Ground-state energy in 8 dimensions of matter with the Gaussian core exp(−2r²)

Identical classical particles lie in 8 dimensions at mean density 1, with the pair energy v(r) = exp(−2r²). Bound e₀, the infimum of the energy per particle e over all periodic configurations, with any cell and any number of particles in it.

Bounds are rounded outwards (lower ones down, upper ones up). Gaps come from the printed bounds.

Write v = s + w with s ≥ 0 and ŵ ≥ 0. This Gaussian has v̂(0) = (π/2)⁴ = 6.088, more than v(0) = 1, so take w = v and s = 0. Poisson summation gives
e = b + ½ Σ n s(r) + ½ Σ m ŵ(k),
where n is the mean number of partners at distance r, m ≥ 0 is the Bragg intensity at |k| > 0 (1 for each reciprocal vector of a lattice), and transforms use exp(−2πik·x). Both sums are nonnegative, as in Onsager's argument, so e₀ ≥ b = [ŵ(0) − w(0)]/2 ≈ (6.088068 − 1)/2, which rounds down to 2.544034.

Crystals, with the nonzero sum taken over all shells and its tail bounded:
crystal | first two r (n) | first two k (m) | ½ Σ m ŵ | e, at most
E₈ | 1.414 (240), 2 (2160) | 1.414 (240), 2 (2160) | 0.03780 | 2.58184
D₈* | 1.091 (16), 1.542 (368) | 1.297 (112), 1.834 (1136) | 0.08500 | 2.62904
A₈* | 1.082 (18), 1.431 (72) | 1.233 (72), 1.743 (756) | 0.12201 | 2.66605
D₈ | 1.297 (112), 1.834 (1136) | 1.091 (16), 1.542 (368) | 0.14668 | 2.69072
A₈ | 1.233 (72), 1.743 (756) | 1.082 (18), 1.431 (72) | 0.18151 | 2.72555
ℤ⁸ | 1 (16), 1.414 (112) | 1 (16), 1.414 (112) | 0.36843 | 2.91247
Carried to more digits, the first has e ≤ 2.58183901.

The sums can't both be small. For any radial Schwartz function g, Σ n g(r) − Σ m ĝ(k) = ĝ(0) − g(0), so g ≤ s and ĝ ≥ −ŵ give Cohn and Kumar's bound e₀ ≥ b + [ĝ(0) − g(0)]/2. One shell, the same in r and k, satisfies this identity for every cubic in x = πr² times e⁻ˣ if x² − 9x + 15 = 0 and n = m = eˣ/((1/2)x − 1). The larger root is x = 6.791, so r = 1.4703 and n = 371.5. A cubic can thus gain at most (371.5/2)(0 + 0.0001418), which rounds up to 0.0264. With x = πr² and y = πk², the transform takes x, x², x³ times e⁻ˣ to 4 − y, 20 − 10y + y², 120 − 90y + 18y² − y³ times e⁻ʸ. So
g = (−0.1407 − 0.0334x + 0.01915x² − 0.001653x³) e⁻ˣ has
ĝ = (−0.08966 − 0.00933y − 0.010604y² + 0.001653y³) e⁻ʸ.
Interval arithmetic proves both inequalities for this pair, which gains 0.02552: e₀ ≥ 2.569.

Optimized polynomials, verified in the same way. Gaps are relative to the correlation energy, 0.4622, by which the upper bound undercuts the 3.044 of uncorrelated particles. The shells (uncertified) are the first with a weight over 0.001 in the relaxed optimum, the cheapest n, m ≥ 0 that obey Poisson's formula to that degree. No configuration need have them.
degree | r (n) | k (m) | lower bound | gap | seconds
3 | 1.47 (372) | 1.47 (372) | 2.5703 | 2.5% | 0.04
7 | 1.425 (262), 2.075 (3546) | 1.425 (262), 2.075 (3546) | 2.57953 | 0.50% | 0.06
11 | 1.417 (245), 2.02 (2488) | 1.417 (245), 2.02 (2488) | 2.581289 | 0.12% | 0.08
19 | 1.414 (240), 2.002 (2187) | 1.414 (240), 2.002 (2187) | 2.5817975 | 0.0090% | 0.1
31 | 1.414 (240), 2 (2161) | 1.414 (240), 2 (2161) | 2.58183739 | 0.00035% | 0.2
So 2.58183739 ≤ e₀ ≤ 2.58183901. Cohn, Kumar, Miller, Radchenko and Viazovska proved the E₈ lattice optimal for every Gaussian, so it is the true ground state here.

On the E₈ crystal, the slack n (s − g)/2 or m (ŵ + ĝ)/2 of the last g is shared as under 0.1% at r = 1.414, 0.1% at r = 2, 0.2% at r = 2.449, under 0.1% at k = 1.414, under 0.1% at k = 2, 0.2% at k = 2.449 and 99.5% farther out.

With the g of degree 31, Σ n (s − g) is at most twice the gap of 1.62×10⁻⁶ in any configuration at least as good as the best crystal here. For r ≤ 1.15, s − g ≥ 0.0012, so a particle averages at most 0.0027 partners there, where an ideal gas has 12. For r ≤ 1.25, s − g ≥ 0.00028, so a particle averages at most 0.012 partners there, where an ideal gas has 24. For 1.55 ≤ r ≤ 1.75, s − g ≥ 1.1×10⁻⁵, so a particle averages at most 0.30 partners there, where an ideal gas has 222.